A stack of three layers of electrons and holes

Fermions with the Coulomb interaction fill parallel planes, each with density 1/(πr_s²) and a neutralizing background in that plane, with no tunnelling. In Hartree units, we bound the ground-state energy per particle, ε, for d = 0.3, 0.8 and 2.

Layer | Height z | Charge | r_s | Flavours | Principal masses
1 | 0 | −1 | 1 | 6 | 1, 2
2 | d | 1 | 1.5 | 2 | 0.5, 2
3 | 2d | 1 | 2 | 4 | 1

Bounds on ε are rounded outwards (lower ones down, upper ones up). Gaps and the trial's gain come from the printed numbers.

A layer with ν flavours has kinetic energy at least t = 1/(ν m r_s²), and its Fermi sea has the exchange energy −8/(3π√ν r_s), with m the masses' geometric mean and exchange reduced by the ellipse. From above, each layer is independently a sea, a polarized sea or a crystal (a polarized determinant of Gaussians on a triangular lattice). Let x be its share of the particles.

Layer | Share x | t | Exchange | Best state | Kinetic | Potential
1 | 36/61 | 0.1179 | −0.344 | sea | 0.1179 | −0.3439
2 | 16/61 | 0.2222 | −0.388 | sea | 0.2222 | −0.3884
3 | 9/61 | 0.0625 | −0.212 | polarized | 0.2500 | −0.4244
So Σxt = 0.1371 and ε ≤ −0.202.

From below (Onsager, Lieb–Narnhofer), smear each charge of layer i, and its background, over a ball of radius Rᵢ, and let zᵢⱼ be the layers' distances. By Newton's theorem that can only lower repulsion, and leaves attraction alone if Rᵢ + Rⱼ ≤ zᵢⱼ. The smeared energy is positive, once the self-energies 3x/(5R) are added. A sheet's potential is −2πn|z|, so unsmearing the backgrounds costs xᵢ⟨|zᵢⱼ + h − h′| − zᵢⱼ⟩/r_s,j² for each ordered pair of layers, h and h′ being heights in their balls. Within a layer that's 18xR/(35r_s²). For hollow shells 3/5 and 18/35 become 1/2 and 2/3.

d = 0.3 | 1 | 2 | 3
R | 0.178 | 0.122 | 0.422
R/r_s | 0.18 | 0.081 | 0.21
self-energy | 1.9893 | 1.2900 | 0.2098
own background | 0.0540 | 0.0073 | 0.0080
Opposite charges about touch for 1–2 (0.178 + 0.122 ≤ 0.3) and 1–3 (0.178 + 0.422 ≤ 0.6). The overlap 2–3 (0.122 + 0.422 > 0.3) costs 0.0010. So ε ≥ 0.1371 − 3.4891 − 0.0693 − 0.0010, which certifies −3.423.

d = 0.8 | 1 | 2 | 3
R | 0.46 | 0.34 | 1.14
R/r_s | 0.46 | 0.23 | 0.57
self-energy | 0.7698 | 0.4629 | 0.0777
own background | 0.1396 | 0.0204 | 0.0216
Opposite charges about touch for 1–2 (0.46 + 0.34 ≤ 0.8) and 1–3 (0.46 + 1.14 ≤ 1.6). The overlap 2–3 (0.34 + 1.14 > 0.8) costs 0.0028. So ε ≥ 0.1371 − 1.3104 − 0.1816 − 0.0028, which certifies −1.358.

d = 2 | 1 | 2 | 3
R | 0.96 | 1.04 | 1.98
R/r_s | 0.96 | 0.69 | 0.99
self-energy | 0.3689 | 0.1513 | 0.0447
own background | 0.2914 | 0.0624 | 0.0376
Opposite charges about touch for 1–2 (0.96 + 1.04 ≤ 2). The overlap 2–3 (1.04 + 1.98 > 2) costs 0.0010. So ε ≥ 0.1371 − 0.5649 − 0.3914 − 0.0010, which certifies −0.821.

ε ≥ | d = 0.3 | d = 0.8 | d = 2
equal shells | −3.271 (R = 0.15) | −1.312 (R = 0.4) | −0.859 (R = 1)
unequal shells | −2.864 | −1.200 | −0.836
unequal balls | −3.423 | −1.358 | −0.821
best gap/0.339, the trial's gain over Σxt | 785% | 294% | 183%